Borromean windows of AABC and its parts, in exponential wells

Particles move in the three-dimensional continuum at zero total momentum, with H = Σkᵢpᵢ² + gΣxᵢⱼ v(rᵢⱼ), p = −i∇ and v(r) = −exp(−r). Here k = ħ²/2m is 1/3 for A, 1/3 for B and 1 for C, and x is 0.8 for AA, 1 for AB, 2 for AC and 1 for BC. Like particles are bosons. For AAB, AAC, ABC and AABC, numbered as written, bound the critical g above which H has negative spectrum. Which can be bound while none of their parts is?

Bounds are rounded outwards (lower ones down, upper ones up), which can only narrow a proved window. The table's ratios come from the printed bounds, and are also rounded outwards.

Counting nodes at zero energy shows that p² + gv first binds at g₀ ∈ [1.4457, 1.4458]. So a pair binds at g₀(kᵢ + kⱼ)/x, which is in [1.204, 1.205] for AA, [0.963, 0.964] for AB, [0.963, 0.964] for AC and [1.927, 1.928] for BC.
If the kinetic energy T is at least Σaᵢⱼpᵢⱼ², with each pᵢⱼ conjugate to rᵢⱼ, then H ≥ 0 for g ≤ g₀ min(a/x). The naive shares (kᵢ + kⱼ)/(number of bodies − 1) drop each pair's overall motion, and Hall and Post's (kᵢ + kⱼ)(mᵢ + mⱼ)/Σm do not. Better still, take a simplex with squared edges Dᵢⱼ, put (Dⱼₗ − Dᵢₗ)/2Dᵢⱼ of each spectator's pₗ into pᵢⱼ, match T whenever pᵢ = −pⱼ and the rest vanish, and tune D until a is nearly proportional to x. Shares and their equations are exact rationals, used unrounded, and decimals of a/x are rounded down. In the other direction, a trial state has negative energy above g = ⟨T⟩/⟨−Σxv⟩.

AAB. For AA and AB, the naive a/x = (5/12, 1/3) gives 0.481, and Hall and Post's (5/9, 4/9) gives 0.642. Edges D₁₂ = 23 and D₁₃ = 21 give p₁₂ = (p₁ − p₂)/2 and p₁₃ = (p₁ − p₃)/2 − (1/21)p₂. Matching needs
a₁₂ + 0.5998 a₁₃ ≈ 0.6667
(1/4) a₁₂ + 1.2046 a₁₃ ≈ 0.6667
so T ≈ 0.3823 p₁₂² + 0.4741 (p₁₃² + p₂₃²). Now a/x ≥ (0.4779, 0.4740), and nothing binds up to 0.685. A Gaussian with ⟨r²⟩ ≈ (16.1, 14.7) has ⟨T⟩ ≤ 0.1985 and ⟨Σxv⟩ ≤ −0.1911, so its energy is negative from g = 1.039.

AAC. For AA and AC, the naive a/x = (5/12, 1/3) gives 0.481, and Hall and Post's (5/7, 8/21) gives 0.550. Edges D₁₂ = 17 and D₁₃ = 21 give p₁₂ = (p₁ − p₂)/2 and p₁₃ = (p₁ − p₃)/2 + (2/21)p₂. Matching needs
a₁₂ + 0.3277 a₁₃ ≈ 0.6667
(1/4) a₁₂ + 1.3543 a₁₃ ≈ 1.333
so T ≈ 0.3662 p₁₂² + 0.9169 (p₁₃² + p₂₃²). Now a/x ≥ (0.4577, 0.4584), and nothing binds up to 0.661. A Gaussian with ⟨r²⟩ ≈ (12.9, 15.6) has ⟨T⟩ ≤ 0.3276 and ⟨Σxv⟩ ≤ −0.3267, so its energy is negative from g = 1.003.

ABC. For AB, AC and BC, the naive a/x = (1/3, 1/3, 2/3) gives 0.481, and Hall and Post's (4/7, 8/21, 16/21) gives 0.550. Edges D₁₂ = 22, D₁₃ = 32 and D₂₃ = 38 give p₁₂ = (p₁ − p₂)/2 + (3/22)p₃, p₁₃ = (p₁ − p₃)/2 + (1/4)p₂ and p₂₃ = (p₂ − p₃)/2 + (5/38)p₁. Matching needs
a₁₂ + (1/16) a₁₃ + 0.1357 a₂₃ ≈ 0.6667
0.1322 a₁₂ + a₁₃ + 0.3989 a₂₃ ≈ 1.333
0.4050 a₁₂ + (9/16) a₁₃ + a₂₃ ≈ 1.333
so T ≈ 0.5294 p₁₂² + 1.053 p₁₃² + 0.5265 p₂₃². Now a/x ≥ (0.5293, 0.5266, 0.5264), and nothing binds up to 0.761. A Gaussian with ⟨r²⟩ ≈ (12.1, 15.8, 19.3) has ⟨T⟩ ≤ 0.3104 and ⟨Σxv⟩ ≤ −0.2680, so its energy is negative from g = 1.159.

AABC. For AA, AB, AC and BC, the naive a/x = (5/18, 2/9, 2/9, 4/9) gives 0.321, and Hall and Post's (1/2, 2/5, 4/15, 8/15) gives 0.385. Edges D₁₂ = 50, D₁₃ = 51, D₁₄ = 70 and D₃₄ = 78 give p₁₂ = (p₁ − p₂)/2, p₁₃ = (p₁ − p₃)/2 + (1/102)p₂ + (4/51)p₄, p₁₄ = (p₁ − p₄)/2 + (1/7)p₂ + (27/140)p₃ and p₃₄ = (p₃ − p₄)/2 + (19/156)(p₁ + p₂). Matching needs
a₁₂ + 0.4806 a₁₃ + (25/98) a₁₄ ≈ 0.6667
(1/4) a₁₂ + 1.2599 a₁₃ + 0.0968 a₁₄ + 0.1430 a₃₄ ≈ 0.6667
(1/4) a₁₂ + 0.1824 a₁₃ + 1.4133 a₁₄ + 0.3866 a₃₄ ≈ 1.333
0.6692 a₁₃ + 0.9601 a₁₄ + a₃₄ ≈ 1.333
so T ≈ 0.3000 p₁₂² + 0.3701 (p₁₃² + p₂₃²) + 0.7399 (p₁₄² + p₂₄²) + 0.3752 p₃₄². Now a/x ≥ (0.3750, 0.3701, 0.3699, 0.3752), and nothing binds up to 0.534. A Gaussian with ⟨r²⟩ ≈ (12.5, 12.9, 16.7, 18.8) has ⟨T⟩ ≤ 0.4275 and ⟨Σxv⟩ ≤ −0.5253, so its energy is negative from g = 0.814.

Sums of correlated Gaussians (their number and time in brackets) give upper bounds. The last column is the critical g relative to the g at which one of the cluster's pairs first binds, so it is at most 1.
cluster | critical g ≥ | ≤, small basis | ≤, large basis | ratio
AAB | 0.685 | 0.828 (8, 0.2 s) | 0.822 (32, 1.3 s) | [0.710, 0.854]
AAC | 0.661 | 0.801 (8, 0.2 s) | 0.795 (32, 1.1 s) | [0.685, 0.826]
ABC | 0.761 | 0.912 (8, 0.08 s) | 0.895 (32, 0.6 s) | [0.789, 0.930]
AABC | 0.534 | 0.690 (10, 0.2 s) | 0.682 (48, 5.5 s) | [0.553, 0.709]
AAB is bound with no bound part for 0.822 < g ≤ 0.963. AAC is bound with no bound part for 0.795 < g ≤ 0.963. ABC is bound with no bound part for 0.895 < g ≤ 0.963. AABC has negative spectrum before any pair does, but AAC is only excluded up to 0.661, so which of them binds first is undecided.